Keeping one direction of a positive remainder for a Morse-like well

A particle on the line has H = −d²/dx² + V with V = 4e^(−3x) − 16e^(−2x) (ħ²/2m = 1). E₀ is its lowest energy. Compare V with a solvable potential, then improve that bound by the Cauchy–Schwarz inequality.

Bounds are rounded outwards (lower ones down, upper ones up). Percentages come from the rounded numbers as printed.

Put y = e^(−x) > 0, so that y′ = −y and V = 4y³ − 16y².

With the Morse potential V₀ = 9y² − 39y, H₀ has levels eₙ = −(6 − n)² for n < 6, and a continuum from 0. It has φ = y⁶ e^(−3y) at energy e₀ = −36 and a gap Δ = 11 above it. The remainder P = V − V₀ + 1 is nonnegative,
  V − V₀ + 1 = 4y³ − 25y² + 39y + 1 = 4y(y − 19/6)² + (1/3)(y − 5/3)² + 2/27 ≥ 0
and dropping it gives E₀ ≥ −36 − 1 = −37.

Keep instead P ≥ |Pφ⟩⟨Pφ|/⟨P⟩ and H₀ ≥ e₀ + Δ(1 − |φ⟩⟨φ|). Their sum exceeds e₀ by at least the lower eigenvalue δ of a 2 × 2 matrix on the span of φ and Pφ, with trace Δ + ⟨P²⟩/⟨P⟩ and determinant Δ⟨P⟩. Averaging over the normalized φ², ⟨yⁿ⁺¹⟩/⟨yⁿ⟩ = (n + 12)/6, so ⟨y⟩ = 2, ⟨y²⟩ = 13/3, ⟨y³⟩ = 91/9, ⟨y⁴⟩ = 455/18, ⟨y⁵⟩ = 1820/27 and ⟨y⁶⟩ = 15470/81. Then
  ⟨P⟩ = ⟨4y³ − 25y² + 39y + 1⟩ = 364/9 − 325/3 + 78 + 1 = 100/9
  ⟨P²⟩ = ⟨16y⁶ − 200y⁵ + 937y⁴ − 1942y³ + 1471y² + 78y + 1⟩ = 247520/81 − 364000/27 + 426335/18 − 176722/9 + 19123/3 + 156 + 1 = 25135/162
  trace = 11 + (25135/162)/(100/9) = 8987/360 and determinant = 1100/9
so E₀ ≥ −37 + δ = −37 + 8987/720 − √((8987/720)² − 1100/9) > −30.313. From above, φ itself gives E₀ ≤ −37 + 100/9 = −233/9 < −25.888.

Take ψ = (1 − y/6)φ with φ = y⁸ e^(−3y), so that ψ′/φ = −y²/2 + 9y/2 − 8. Averaging over the normalized φ², ⟨yⁿ⁺¹⟩/⟨yⁿ⟩ = (n + 16)/6, so ⟨y⟩ = 8/3, ⟨y²⟩ = 68/9, ⟨y³⟩ = 68/3, ⟨y⁴⟩ = 646/9 and ⟨y⁵⟩ = 6460/27. Then
  norm = ⟨y²/36 − y/3 + 1⟩ = 17/81 − 8/9 + 1 = 26/81
  kinetic = ⟨y⁴/4 − 9y³/2 + 113y²/4 − 72y + 64⟩ = 323/18 − 102 + 1921/9 − 192 + 64 = 25/18
  potential = ⟨y⁵/9 − 16y⁴/9 + 28y³/3 − 16y²⟩ = 6460/243 − 10336/81 + 1904/9 − 1088/9 = −2516/243
and E₀ ≤ (25/18 − 2516/243)/(26/81) = −4357/156 < −27.929.

So −30.313 ≤ E₀ ≤ −27.929, a gap of 24% of the zero-point energy (9.94). Numerically (uncertified) E₀ ≈ −27.9853. On the same scale the lower bounds −37.000 and −30.313 miss it by 91% and 23%, and the upper bounds −25.888 and −27.929 by 21% and 0.57%. The projection recovers 74% of what dropping P lost. Temple's inequality can't use this φ and this gap, because ⟨P⟩ ≥ Δ.